The spinless Salpeter equation for a particle of mass 1 in a sum of two powers

In the continuum in three dimensions (ħ = c = 1), H = √(p² + 1) + V(r), with V = r^(3/2) − 0.2/√r. Bound the lowest level E for ℓ = 0, 1 and 3. Gaps are relative to the kinetic energy, without the rest mass.

Bounds are rounded outwards (lower ones down, upper ones up). Gaps and other percentages come from the printed numbers.

Two local substitutes for the root give lower bounds. One is Herbst's inequality, which in the sector ℓ is |p| ≥ C/r with C = 2Γ(ℓ/2 + 1)²/Γ(ℓ/2 + ½)². It's applied after √(p² + 1) ≥ s|p| + √(1 − s²) for any s in [0, 1]. The other uses that the square root is operator monotone: for any φ(r), 1 + p² ≥ M = 1 + φ′ + (2ℓ + 2)φ/r − φ², so H ≥ V + √M if M ≥ 0. From above, the root lies below each tangent (1 + p² + μ²)/(2μ), which gives a Schrödinger operator, and Ritz's method can take it exactly in momentum space. All bounds are proved in interval arithmetic. Brackets show the gap to the best bound on the other side.

For ℓ = 0, where the kinetic energy is about 0.882 (uncertified):
- With C = 2/π and s = 0.74, V + 0.74C/r ≥ 0.9912, with its minimum at r ≈ 0.59, and the mass adds about 0.6726, so E ≥ 1.663 (86%).
- φ = 1 gives M = 2/r and E ≥ 2.029 (45%), tightest at r ≈ 0.64.
- φ = 0.3 + 1.49r e^(−0.5r) gives M = 0.6/r + 0.91 + 4.47e^(−0.5r) − 1.639r e^(−0.5r) − 2.2201r²e^(−r) and E ≥ 2.217 (23%), tightest at r ≈ 0.54.
- The best φ solves a Klein–Gordon problem: a validated node count shows 1 + p² ≥ max(2.366 − V, 0)², so E ≥ 2.366 (6.4%).
- The nonrelativistic tangent μ = 1 adds 1 to the level of p²/2 + V, at most 1.7982, so E ≤ 2.799 (49%).
- The tangent μ = 1.9 adds about 1.2132 to the level of p²/3.8 + V, at most 1.2932, so E ≤ 2.507 (16%).
- The radial function e^(−1.9r) has ⟨V⟩ ≈ 0.5260 and ⟨p²⟩ = 3.61, so Jensen's inequality would put its kinetic term below 2.1471. Its momentum density, ∝ p²/(p² + 3.61)⁴, gives about 1.9559, so E ≤ 2.482 (13%).
- Polynomials of 4, 6 and 8 terms times e^(−4r) give E ≤ 2.42278, 2.42276 and 2.42274 (1.7 s).
So 2.366 ≤ E ≤ 2.42274, a gap of 6.4%. The last Ritz step gained under 0.1% of that.

For ℓ = 1, where the kinetic energy is about 1.33 (uncertified):
- With C = π/2 and s = 0.86, V + 0.86C/r ≥ 2.142, with its minimum at r ≈ 0.93, and the mass adds about 0.510, so E ≥ 2.65 (49%).
- φ = 11/(5 + r) gives M = 1 + 44/(r(5 + r)) − 132/(5 + r)² and E ≥ 2.95 (26%), tightest at r ≈ 1.0.
- φ = 2/(5 + r) + 6.4r/(4 + r²) gives M = 1 + 8/(r(5 + r)) + 32/(4 + r²) − 6/(5 + r)² − 25.6r/((5 + r)(4 + r²)) − 53.76r²/(4 + r²)² and E ≥ 3.15 (11%), tightest at r ≈ 0.87.
- The best φ gives E ≥ 3.256 (3.0%).
- The nonrelativistic tangent μ = 1 adds 1 to the level of p²/2 + V, at most 2.9835, so E ≤ 3.984 (55%).
- The tangent μ = 2.4 adds about 1.4083 to the level of p²/4.8 + V, at most 1.9718, so E ≤ 3.381 (9.4%).
- The radial function r e^(−2.3r) has ⟨V⟩ ≈ 1.0079 and ⟨p²⟩ = 5.29, so Jensen's inequality would put its kinetic term below 2.5080. Its momentum density, ∝ p⁴/(p² + 5.29)⁶, gives about 2.3447, so E ≤ 3.353 (7.3%).
- Polynomials of 4, 6 and 8 terms times r e^(−3r) give E ≤ 3.29718, 3.29560 and 3.29555 (1.4 s).
So 3.256 ≤ E ≤ 3.29555, a gap of 3.0%. The last Ritz step gained 0.13% of that.

For ℓ = 3, where the kinetic energy is about 2.10 (uncertified):
- With C = 9π/8 and s = 0.94, V + 0.94C/r ≥ 3.857, with its minimum at r ≈ 1.4, and the mass adds about 0.341, so E ≥ 4.19 (25%).
- φ = 18/(5 + r) gives M = 1 + 144/(r(5 + r)) − 342/(5 + r)² and E ≥ 4.43 (13%), tightest at r ≈ 1.4.
- φ = 0.2/(5 + r) + 11r/(4 + r²) gives M = 1 + 1.6/(r(5 + r)) + 99/(4 + r²) − 0.24/(5 + r)² − 4.4r/((5 + r)(4 + r²)) − 143r²/(4 + r²)² and E ≥ 4.60 (5.4%), tightest at r ≈ 1.5.
- The best φ gives E ≥ 4.692 (1.0%).
- The nonrelativistic tangent μ = 1 adds 1 to the level of p²/2 + V, at most 5.1323, so E ≤ 6.133 (69%).
- The tangent μ = 3.1 adds about 1.7113 to the level of p²/6.2 + V, at most 3.0801, so E ≤ 4.792 (4.8%).
- The radial function r³ e^(−3.1r) has ⟨V⟩ ≈ 1.6473 and ⟨p²⟩ = 9.61, so Jensen's inequality would put its kinetic term below 3.2573. Its momentum density, ∝ p⁸/(p² + 9.61)¹⁰, gives about 3.1150, so E ≤ 4.763 (3.4%).
- Polynomials of 4, 6 and 8 terms times r³ e^(−5r) give E ≤ 4.71329, 4.71299 and 4.71296 (1.5 s).
So 4.692 ≤ E ≤ 4.71296, a gap of 1.0%. The last Ritz step gained 0.14% of that.

The step from ℓ = 0 to ℓ = 1 is therefore between 0.833 and 0.930.